Testing the textbook uncertainty estimate for a three-term power-law potential in four dimensions

(a) A particle in four dimensions has H = −∇² + V with V = 2r − 1/r + 3/r² (ħ²/2m = 1). E₀ is its lowest energy. The kinetic energy here is at least 4/⟨r²⟩. Let C be the minimum over s > 0 of F = 4/s² + V(s). Prove or refute the claim E₀ ≥ C.
(b) As in (a), with V = 2r − 2/r + 3/r².
(c) As in (a), with V = 2r − 6/r + 3/r².

Bounds, including those on C, are rounded outwards (lower ones down, upper ones up), and energy variances are rounded up. Gaps and percentages come from the rounded numbers as printed.

(a) The ground state has no node, so work among radial states. Here ∇²ψ = ψ″ + 3ψ′/r, with weight r³.

Jensen's inequality would settle it if V were convex in r², but 2r and −1/r are concave in it. Here F = 2s − 1/s + 7/s², and
  s²(F − 26/5) = 2s³ − 26s²/5 − s + 7 = 2s(s − 9/5)² + 2(s − 187/100)² + 31/5000 ≥ 0
while F(7/4) = 7/2 − 4/7 + 16/7 = 73/14 < 5.215. So C is at most that, and at least 26/5 = 5.2.

Let E₁ be the next level in this sector. The Kratzer potential V₀ = 3/r² − 10/r has levels eₙ = −100/(2n + 5)². Since
  r(V − V₀ − 212/25) = 2r² − 212r/25 + 9 = 2(r − 53/25)² + 7/625 ≥ 0
min–max gives E₁ ≥ −100/49 + 212/25 = 7888/1225 > 32/5. If E₁ ≥ ρ, then (H − E₀)(H − ρ) ≥ 0, so a state of mean energy η < ρ and variance σ² gives Temple's bounds η − σ²/(ρ − η) ≤ E₀ ≤ η.

For ψ = φ = r² e^(−2r), (H + 4)ψ = (2r + 13/r − 5/r²)φ. Averaging over the normalized φ², ⟨rⁿ⁺¹⟩/⟨rⁿ⟩ = (n + 8)/4, so ⟨1/r⁴⟩ = 32/105, ⟨1/r³⟩ = 32/105, ⟨1/r²⟩ = 8/21, ⟨1/r⟩ = 4/7, ⟨r⟩ = 2 and ⟨r²⟩ = 9/2. Then
  (ψ, (H + 4)ψ) = ⟨2r + 13/r − 5/r²⟩ = 4 + 52/7 − 40/21 = 200/21
  ‖(H + 4)ψ‖² = ⟨4r² + 52 − 20/r + 169/r² − 130/r³ + 25/r⁴⟩ = 18 + 52 − 80/7 + 1352/21 − 832/21 + 160/21 = 1910/21
so η = −4 + 200/21 = 116/21 and σ² = 1910/21 − (200/21)² = 110/441. Thus E₀ ≥ 116/21 − (110/441)/(32/5 − 116/21) = 241/46 > 5.239. That exceeds C, so the claim is true here.

So 5.239 ≤ E₀ ≤ 5.524, a gap of 15% of the zero-point energy (1.89). Numerically (uncertified) E₀ ≈ 5.4921. On the same scale the lower bound misses it by 13%, and the upper by 1.7%. C ≈ 5.2038 lies below the numerical E₀ by 15% of that scale.

(b) Jensen's inequality would settle it if V were convex in r², but 2r and −2/r are concave in it. Here F = 2s − 2/s + 7/s², and
  s²(F − 37/8) = 2s³ − 37s²/8 − 2s + 7 = (s − 7/4)²(2s + 31/14) + (9/56)(s − 7/6)² ≥ 0
while F(5/3) = 10/3 − 6/5 + 63/25 = 349/75 < 4.654. So C is at most that, and at least 37/8 = 4.625.

The Kratzer potential V₀ = 3/r² − 10/r has levels eₙ = −100/(2n + 5)². Since
  r(V − V₀ − 8) = 2r² − 8r + 8 = 2(r − 2)² ≥ 0
min–max gives E₁ ≥ −100/49 + 8 = 292/49 > 59/10.

For ψ = (1 + 4r)φ with φ = r e^(−2r), (H − 5)ψ = (8r² − 34r + 39 − 12/r)φ. Averaging over the normalized φ², ⟨rⁿ⁺¹⟩/⟨rⁿ⟩ = (n + 6)/4, so ⟨1/r²⟩ = 4/5, ⟨1/r⟩ = 4/5, ⟨r⟩ = 3/2, ⟨r²⟩ = 21/8, ⟨r³⟩ = 21/4 and ⟨r⁴⟩ = 189/16. Then
  ‖ψ‖² = ⟨16r² + 8r + 1⟩ = 42 + 12 + 1 = 55
  (ψ, (H − 5)ψ) = ⟨32r³ − 128r² + 122r − 9 − 12/r⟩ = 168 − 336 + 183 − 9 − 48/5 = −18/5
  ‖(H − 5)ψ‖² = ⟨64r⁴ − 544r³ + 1780r² − 2844r + 2337 − 936/r + 144/r²⟩ = 756 − 2856 + 9345/2 − 4266 + 2337 − 3744/5 + 576/5 = 99/10
so η = 5 + (−18/5)/55 = 1357/275 and σ² = (99/10)/55 − (18/275)² < 0.176. Thus E₀ ≥ 1357/275 − 0.176/(59/10 − 1357/275) > 4.752. That exceeds C, so the claim is true here.

So 4.752 ≤ E₀ ≤ 4.935, a gap of 8.8% of the zero-point energy (2.08). Numerically (uncertified) E₀ ≈ 4.8934. On the same scale the lower bound misses it by 6.8%, and the upper by 2.0%. C ≈ 4.6426 lies below the numerical E₀ by 12% of that scale.

(c) Jensen's inequality would settle it if V were convex in r², but 2r and −6/r are concave in it. Here F = 2s − 6/s + 7/s², and
  s²(F − 25/12) = 2s³ − 25s²/12 − 6s + 7 = (s − 7/5)²(2s + 113/35) + (121/420)(s − 84/55)² ≥ 0
while F(7/5) = 14/5 − 30/7 + 25/7 = 73/35 < 2.0858. So C is at most that, and at least 25/12 > 2.0833.

The Kratzer potential V₀ = 3/r² − 15/r has levels eₙ = −225/(2n + 5)². Since
  r(V − V₀ − 42/5) = 2r² − 42r/5 + 9 = 2(r − 21/10)² + 9/50 ≥ 0
min–max gives E₁ ≥ −225/49 + 42/5 = 933/245 > 15/4.

For ψ = (1 + r + 2r²)φ with φ = r e^(−3r), (H − 2)ψ = (4r³ − 20r² + 33r − 20 + 4/r)φ. Averaging over the normalized φ², ⟨rⁿ⁺¹⟩/⟨rⁿ⟩ = (n + 6)/6, so ⟨1/r²⟩ = 9/5, ⟨1/r⟩ = 6/5, ⟨r⟩ = 1, ⟨r²⟩ = 7/6, ⟨r³⟩ = 14/9, ⟨r⁴⟩ = 7/3, ⟨r⁵⟩ = 35/9 and ⟨r⁶⟩ = 385/54. Then
  ‖ψ‖² = ⟨4r⁴ + 4r³ + 5r² + 2r + 1⟩ = 28/3 + 56/9 + 35/6 + 2 + 1 = 439/18
  (ψ, (H − 2)ψ) = ⟨8r⁵ − 36r⁴ + 50r³ − 27r² + 21r − 16 + 4/r⟩ = 280/9 − 84 + 700/9 − 63/2 + 21 − 16 + 24/5 = 287/90
  ‖(H − 2)ψ‖² = ⟨16r⁶ − 160r⁵ + 664r⁴ − 1480r³ + 1921r² − 1480r + 664 − 160/r + 16/r²⟩ = 3080/27 − 5600/9 + 4648/3 − 20720/9 + 13447/6 − 1480 + 664 − 192 + 144/5 = 251/270
so η = 2 + (287/90)/(439/18) = 4677/2195 and σ² = (251/270)/(439/18) − (287/2195)² < 0.0211. Thus E₀ ≥ 4677/2195 − 0.0211/(15/4 − 4677/2195) > 2.1177. That exceeds C, so the claim is true here.

So 2.1177 ≤ E₀ ≤ 2.1308, a gap of 0.39% of the zero-point energy (3.34). Numerically (uncertified) E₀ ≈ 2.12914. On the same scale the lower bound misses it by 0.34%, and the upper by 0.050%. C ≈ 2.08559 lies below the numerical E₀ by 1.3% of that scale.